Ground-state bootstrap of a soft mode with two components

On the whole of ℝ², with ħ = 1, H = ½(p_x² + p_y²) + V and
  V = 0.5(x² + y²) − 0.1(x² + y²)² + 0.25(x² + y²)³ + 2x.
Bound the ground energy E₀ on both sides.

Bounds, including derived ones, are rounded outwards (lower ones down, upper ones up). Widths and growth factors come from the printed numbers, and keep two significant digits.

Expanded, V = 0.25x⁶ + 0.75x⁴y² + 0.75x²y⁴ + 0.25y⁶ − 0.1x⁴ − 0.2x²y² − 0.1y⁴ + 0.5x² + 0.5y² + 2x. The ground state is invariant under y → −y. The partial derivatives of V are
  V_x = 1.5x⁵ + 3x³y² + 1.5xy⁴ − 0.4x³ − 0.4xy² + x + 2
  V_y = 1.5x⁴y + 3x²y³ + 1.5y⁵ − 0.4x²y − 0.4y³ + y
Stationarity, ⟨[H, O]⟩ = 0, gives
  O = xp_x: ⟨p_x²⟩ = 1.5⟨x⁶⟩ + 3⟨x⁴y²⟩ + 1.5⟨x²y⁴⟩ − 0.4⟨x⁴⟩ − 0.4⟨x²y²⟩ + ⟨x²⟩ + 2⟨x⟩
  O = yp_y: ⟨p_y²⟩ = 1.5⟨x⁴y²⟩ + 3⟨x²y⁴⟩ + 1.5⟨y⁶⟩ − 0.4⟨x²y²⟩ − 0.4⟨y⁴⟩ + ⟨y²⟩
  O = p_x: 1.5⟨x⁵⟩ + 3⟨x³y²⟩ + 1.5⟨xy⁴⟩ − 0.4⟨x³⟩ − 0.4⟨xy²⟩ + ⟨x⟩ + 2 = 0
So E₀ = ⟨ε⟩, with ε = x⁶ + 3x⁴y² + 3x²y⁴ + y⁶ − 0.3x⁴ − 0.6x²y² − 0.3y⁴ + x² + y² + 3x.

Every state has ⟨O†O⟩ ≥ 0, and the ground state also has ⟨O†[H, O]⟩ ≥ 0, as O cannot lower its energy. For O = ∂_x + W, with a polynomial W, these are ⟨P⟩ ≥ 0 and ⟨N⟩ ≥ 0, where
  P = xV_x + W² − W_x, N = ½V_xx − 2WV_x + 0.5|∇W|², and likewise in the other variables.

From below:
  O = ∂_x + 1.13 + 1.26x − 0.152x² + 0.021y² + 0.4x³ + 0.542xy²: P₁ = 1.66x⁶ + 3.4336x⁴y² + 1.793764x²y⁴ − 0.1216x⁵ − 0.147968x³y² + 0.022764xy⁴ + 0.631104x⁴ + 0.959456x²y² + 0.000441y⁴ + 0.52096x³ + 1.27784xy² + 1.04408x² − 0.49454y² + 5.1516x + 0.0169
  O = ∂_y + 1.35y − 0.249xy + 0.166x²y + 0.299y³: P₂ = 1.527556x⁴y² + 3.099268x²y⁴ + 1.589401y⁶ − 0.082668x³y² − 0.148902xy⁴ + 0.110201x²y² + 0.4073y⁴ − 0.6723xy² − 0.166x² + 1.9255y² + 0.249x − 1.35
  ε − 0.5P₁ − 0.5P₂ = 0.17x⁶ + 0.519422x⁴y² + 0.553484x²y⁴ + 0.2052995y⁶ + 0.0608x⁵ + 0.115318x³y² + 0.063069xy⁴ − 0.615552x⁴ − 1.1348285x²y² − 0.5038705y⁴ − 0.26048x³ − 0.30277xy² + 0.56096x² + 0.28452y² + 0.2997x + 0.66655
This equals 0.626 + Σ vᵀGv, where the positive pivots of G's Gaussian elimination show that it is a sum of squares:
  v = (xy², x³, y², x², x, 1), G = [0.299484, 0.217311, 0.0679345, 0.0324, −0.415, −0.106; 0.217311, 0.17, 0.047659, 0.0304, −0.312, −0.0799; 0.0679345, 0.047659, 0.0161295, 0.00586075, −0.092485, −0.02374; 0.0324, 0.0304, 0.00586075, 0.008448, −0.05034, −0.0133; −0.415, −0.312, −0.092485, −0.05034, 0.58756, 0.14985; −0.106, −0.0799, −0.02374, −0.0133, 0.14985, 0.04055], pivots ≈ 0.30, 0.012, 5.0×10⁻⁴, 4.3×10⁻⁴, 0.0010, 0.0013
  v = (y³, x²y, xy, y), G = [0.2052995, 0.127, −0.0364, −0.26; 0.127, 0.0848, −0.0224, −0.163; −0.0364, −0.0224, 0.00945, 0.0471; −0.26, −0.163, 0.0471, 0.332], pivots ≈ 0.21, 0.0062, 0.0030, 0.0016
Hence E₀ ≥ 0.626.

Give weight 1 to x and y and weight 3 to each momentum. Both conditions, for all O up to a total weight, and stationarity, for products of two such O, form a semidefinite program in the moments. Its least and greatest ⟨H⟩ bound E₀, and its duals are checked exactly. The width between the bounds is relative to the zero-point energy, E₀ − min V ≈ 2.05.

constraints | free moments | lower | upper | width | seconds
⟨V⟩ with position moments only | 15 | −1.3507 | none | — | 0.01
weight 3, without ⟨O†[H, O]⟩ ≥ 0 | 14 | 0.630 | none | — | 0.02
weight 3 (12 operators) | 19 | 0.630 | 1.09 | 0.22 | 0.04
weight 4 (21 operators) | 34 | 0.690 | 0.7092 | 0.0094 | 0.09
weight 5 (33 operators) | 52 | 0.70121 | 0.70178 | 2.8×10⁻⁴ | 0.2
weight 6 (51 operators) | 70 | 0.7013444 | 0.7013507 | 3.1×10⁻⁶ | 0.8
weight 7 (75 operators) | 97 | 0.70134605 | 0.70134607 | 9.8×10⁻⁹ | 3

Trial states give E₀ ≤ 0.722 (Hartree product) and E₀ ≤ 0.70134606 (44 oscillator states a variable). The bootstrap's upper bound passes the first at weight 4.

With constraints left out at weight 5, each bound's distance from the opposite end of the best interval, [0.70134605, 0.70134606], grows by the factor in brackets:

restriction | lower | upper
momenta appear in no product | 0.6947 (×49) | 1.03 (×760)
no O above weight 3 mixes variables | 0.689 (×91) | 0.759 (×130)
⟨O†O⟩ only without momenta | 0.42 (×2100) | 0.727 (×59)
⟨O†[H, O]⟩ ≥ 0 only to weight 4, stationarity kept | 0.70061 (×5.4) | 0.7034 (×4.7)
no O of weight 5 acts on x | 0.6953 (×44) | 0.7079 (×15)

The same constraints bound other means. The further columns are uncertified.

mean of | certified at weight 5 | a loose optimum at weight 3, without ⟨O†[H, O]⟩ ≥ 0 | Hartree product state
x | [−0.58270, −0.58229] | −0.58 | −0.58
x² | [0.56436, 0.56487] | 0.56 | 0.55
y² | [0.26845, 0.26856] | 0.27 | 0.26
x²y² | [0.13322, 0.13340] | 0.15 | 0.14
x⁴ | [0.65293, 0.65350] | 0.71 | 0.63
p_x² | [1.1853, 1.1866] | 1.13 | 1.19

O = y + 0.13xy − 0.03x²y − 0.06y³ has zero mean, ⟨O[H, O]⟩ ≤ 0.3772 and ⟨O²⟩ ≥ 0.2054, so E₁ − E₀ ≤ 1.837 (diagonalization gives 1.834). The variance of y is at least 0.268, so the dipole sum rule makes its polarizability at least 4 × 0.268² ≥ 0.287. The harmonic approximation min V + ½Σω, with min V ≈ −1.3507 and ω ≈ 1.424, 2.631, gives 0.6768, which is provably too low.